Pair binding on a seven-site cluster with 15 bonds in the repulsive Hubbard model, over a range of U

The seven sites have one orbital each, and the 15 bonds are 1–2–…–7, 1–4, 1–6, 1–7, 2–5, 2–7, 3–6, 3–7, 4–7 and 5–7. The Hamiltonian is H = −t Σ hᵢⱼ + U Σ nᵢ↑nᵢ↓, where hᵢⱼ = Σσ (c†ᵢσ cⱼσ + h.c.) hops along a bond. Here t = 1, so energies are in units of t.

E(N) is the lowest energy of this finite model with N electrons, and Δ = E(6) + E(4) − 2E(5) is negative when a pair binds. What is its sign throughout 4 ≤ U ≤ 12?

Lower bounds are rounded down, intervals where Δ's sign is proved are rounded inwards, and those that contain a change of sign outwards. Percentages come from the printed intervals.

The one-electron levels are −4.372, 0 (four times), 1.372 and 3, so five free electrons leave an open shell, with three in the four orbitals at 0. Values on a grid prove nothing in between, but each E is a minimum of functions linear in U, and so is concave. It therefore lies above the chord through any two lower bounds, between their points, and below the straight line ⟨H(U)⟩ of any one trial state, whose slope is that state's number of doubly occupied sites. The lower bounds below come from verified Cholesky factorizations (the numbers of multiplets are 441 for N = 4, 735 for N = 5 and 1225 for N = 6; 2.2 s in all), and the lines from the lowest state at each point, rounded upwards.

U | E(4) ≥ | line above E(4) | E(5) ≥ | line above E(5) | E(6) ≥ | line above E(6)
4 | −7.6299 | −8.3805 + 0.1877U | −7.2004 | −8.2877 + 0.2719U | −6.7891 | −8.2029 + 0.3535U
4.5 | −7.5399 | −8.3163 + 0.1726U | −7.0697 | −8.1997 + 0.2512U | −6.6187 | −8.0962 + 0.3284U
5 | −7.4571 | −8.252 + 0.1591U | −6.9489 | −8.1102 + 0.2323U | −6.4604 | −7.987 + 0.3054U
6 | −7.3100 | −8.1255 + 0.136U | −6.7335 | −7.9307 + 0.1996U | −6.1758 | −7.7656 + 0.265U
7 | −7.1838 | −8.004 + 0.1172U | −6.5479 | −7.7549 + 0.1725U | −5.9283 | −7.5456 + 0.2311U
8 | −7.0746 | −7.889 + 0.1019U | −6.3871 | −7.5862 + 0.1499U | −5.7119 | −7.3315 + 0.2025U
12 | −6.7821 | −7.4451 + 0.0553U | −5.9340 | −6.8751 + 0.0785U | −5.0727 | −6.5765 + 0.1254U

The lines above the mean of E(4) and E(6) from U = 7 and 8 meet at U ≈ 7.4966, at a height of −6.4693. The rival chord, under E(5), is at −6.4680 there and clears both ends too, so Δ < 0 on that whole interval. Between U = 8 and 12, the chord under E(5) minus the line −7.61025 + 0.1522U above the mean of E(4) and E(6) goes from 0.00555 to −0.15015, which gives Δ < 0 from 8 up to 8.14. Between U = 12 and 8, the chord under the mean of E(4) and E(6) minus the line −6.8751 + 0.0785U above E(5) goes from 0.0057 to −0.14615, which gives Δ > 0 from 12 down to 11.85. The points were chosen one at a time, each near the middle of a stretch that was still open, skipping any where Δ is numerically near 0 at both ends. Using every interval's chords and the lines from its two ends, they decide this much:

point added | proved | share of the range left open
4 and 12 | Δ < 0 on (4, 4.07); Δ > 0 on (11.94, 12) | 98%
8 | Δ < 0 on (4, 4.13) and (7.9, 8.14); Δ > 0 on (11.85, 12) | 94%
6 | Δ < 0 on (4, 4.23), (5.73, 6.33) and (7.74, 8.14); Δ > 0 on (11.85, 12) | 83%
5 | Δ < 0 on (4, 4.46), (4.52, 6.33) and (7.74, 8.14); Δ > 0 on (11.85, 12) | 65%
7 | Δ < 0 on (4, 4.46) and (4.52, 8.14); Δ > 0 on (11.85, 12) | 47%
4.5 | Δ < 0 on (4, 8.14); Δ > 0 on (11.85, 12) | 46%

Δ changes sign somewhere in 8.14 ≤ U ≤ 11.85. Repulsion alone thus binds a pair here: at U = 5, two copies of the cluster gain at least 0.0187 (in units of t) by holding 4 and 6 electrons instead of 5 each.